Casimir inequalities for a spin-½ Heisenberg strip with five sites, one triangle and two pendant spins per cell

Each cell n ∈ ℤ has spins aₙ, bₙ, cₙ, dₙ and fₙ of length ½ (ħ = 1), and

H = Σₙ [aₙ·bₙ + aₙ·dₙ + bₙ·cₙ + bₙ·dₙ + dₙ·fₙ + dₙ·aₙ₊₁].

Bound the ground-state energy per cell, e, in exact rationals by adding angular momenta.

Bounds and percentage ranges are rounded outwards (lower ends down, upper ends up), but a fraction's decimal after ≈ is rounded to the nearest. The gap and percentages come from the printed bounds.

Averaged over n, let x = ⟨aₙ·bₙ⟩, y = ⟨aₙ·dₙ⟩, z = ⟨bₙ·cₙ⟩, u = ⟨bₙ·dₙ⟩, v = ⟨dₙ·fₙ⟩ and w = ⟨dₙ·aₙ₊₁⟩, so that e = x + y + z + u + v + w. A block here is two groups of spins, with one coupling inside each and one between them. The pairs in a group of total length A add up to [A(A + 1) − Σs(s + 1)]/2, and groups of lengths A ≥ B have a scalar product in [−B(A + 1), AB]. A block's lowest level is a linear inequality on the means, and a linear program combines these.

Single bonds give x ≥ −3/4, y ≥ −3/4, z ≥ −3/4, u ≥ −3/4, v ≥ −3/4 and w ≥ −3/4, so e ≥ −3/4 − 3/4 − 3/4 − 3/4 − 3/4 − 3/4 = −9/2 = −4.5.

Blocks of three spins:
- (a₁ + b₁ + d₁)² ≥ 3/4 (spin ½ or more) puts its three pairs' sum at or above (3/4 − 3×3/4)/2, so x + y + u ≥ −3/4 (the last optimum had −9/4).
- d₁·(f₁ + a₂) ≥ −½×(1 + 1), so v + w ≥ −1 (was −3/2).
Then e = (x + y + u) + z + (v + w) ≥ −3/4 − 3/4 − 1 = −5/2 = −2.5. An optimal point is x = 0, y = −1/2, z = −3/4, u = −1/4, v = −1/2, w = −1/2. Such blocks of four, five or six gain nothing in x, y, z, u, v and w alone.

Bring in the uncoupled p = ⟨cₙ·dₙ⟩ and q = ⟨aₙ·cₙ⟩, which must cancel in the end:
- With a₁ + c₁ + d₁ of length ½ or 3/2, 3 b₁·(a₁ + c₁ + d₁) + a₁·c₁ + a₁·d₁ + c₁·d₁ is at least −9/4 − 3/4 = −3 or −15/4 + 3/4 = −3, so 3x + y + 3z + 3u + p + q ≥ −3.
- d₁·(a₁ + f₁ + a₂) ≥ −½×(3/2 + 1), so y + v + w ≥ −5/4 (was −3/2).
- With a₁ + d₁ of length 0 or 1, −2 c₁·(a₁ + d₁) + a₁·d₁ is at least 0 − 3/4 = −3/4 or −1 + 1/4 = −3/4, so y − 2p − 2q ≥ −3/4.
Then e = (1/3)(3x + y + 3z + 3u + p + q) + (1/2)(y + v + w) + (1/6)(y − 2p − 2q) + (1/2)(v + w) ≥ −1 − 5/8 − 1/8 − 1/2 = −9/4 = −2.25. An optimal point is x = −1/2, y = −1/4, z = −1/2, u = 0, v = −3/4, w = −1/4, p = 0, q = 1/4.

All two-group blocks of up to six among seven consecutive spins (ordered a₁, b₁, c₁, d₁, f₁, a₂, …), with 30 unknowns, give e ≥ −2.2069 from 22 inequalities, a separate certificate that is not printed. The uncoupled p and q were picked with hindsight, by trying subsets of the means in this program's certificate.

From above, take products of blocks in which two groups at full length are coupled to their least total spin. The projection theorem gives the moments, and a bond between blocks has their product. Periods of 1 and 2 cells were searched.
- Single spins, repeated every cell: point a₁, c₁, f₁ up and b₁, d₁ down. Then x = −1/4, y = −1/4, z = −1/4, u = 1/4, v = −1/4 and w = −1/4, so e ≤ −1.
- Pairs, repeated every cell: couple b₁ with c₁ to a singlet, so that ⟨b₁·c₁⟩ = −3/4; point a₁, f₁ up and d₁ down. Then x = 0, y = −1/4, z = −3/4, u = 0, v = −1/4 and w = −1/4, so e ≤ −3/2 = −1.5.
- Up to five spins, repeated every cell: couple b₁ with c₁ to a singlet, so that ⟨b₁·c₁⟩ = −3/4; couple f₁ + a₂ (spin 1) with d₁ to total spin ½, pointing up, so that, for example, ⟨d₁·f₁⟩ = −1/2, ⟨fᶻ₁⟩ = 1/3 and ⟨dᶻ₁⟩ = −1/6. Then x = 0, y = −1/18, z = −3/4, u = 0, v = −1/2 and w = −1/2, so e ≤ −65/36 ≈ −1.8056.

Numerically, locally translation-invariant density matrices on 11 spins certify e ≥ −2.0704 (1 s for the best cluster tried), and a matrix-product state of bond dimension 32 certifies e ≤ −2.0661 (0.7 s). The gap between the rational bounds −2.2069 (from all two-group blocks) and −65/36 is 0.401, about 19% of |e| ≈ 2.0661. By the numerical bounds, the rational lower bound's own error is 34 to 36% of that gap.

The matrix-product state has x = −0.207, y = −0.233, z = −0.671, u = −0.074, v = −0.516, w = −0.366, p = 0.051 and q = 0.149 (uncertified). Its excess over −9/4 is the sum of each inequality's slack times its multiplier:

inequality | slack | multiplier | product
3x + y + 3z + 3u + p + q ≥ −3 | 0.111 | 1/3 | 0.037
y + v + w ≥ −5/4 | 0.135 | 1/2 | 0.068
y − 2p − 2q ≥ −3/4 | 0.117 | 1/6 | 0.020
v + w ≥ −1 | 0.118 | 1/2 | 0.059

These products, from the rounded means, add up to 0.184.

With coupling J on the w bonds, e = x + y + z + u + v + Jw. Leaving out the uncoupled pairs, the inequalities above give:

J | optimal x, y, z, u, v, w | e ≥
0 to 1 | −1/4, −1/4, −3/4, −1/4, −3/4, −1/4 | −9/4 − (1/4)J
1 to 4 | −1/4, −1/4, −3/4, −1/4, −1/4, −3/4 | −7/4 − (3/4)J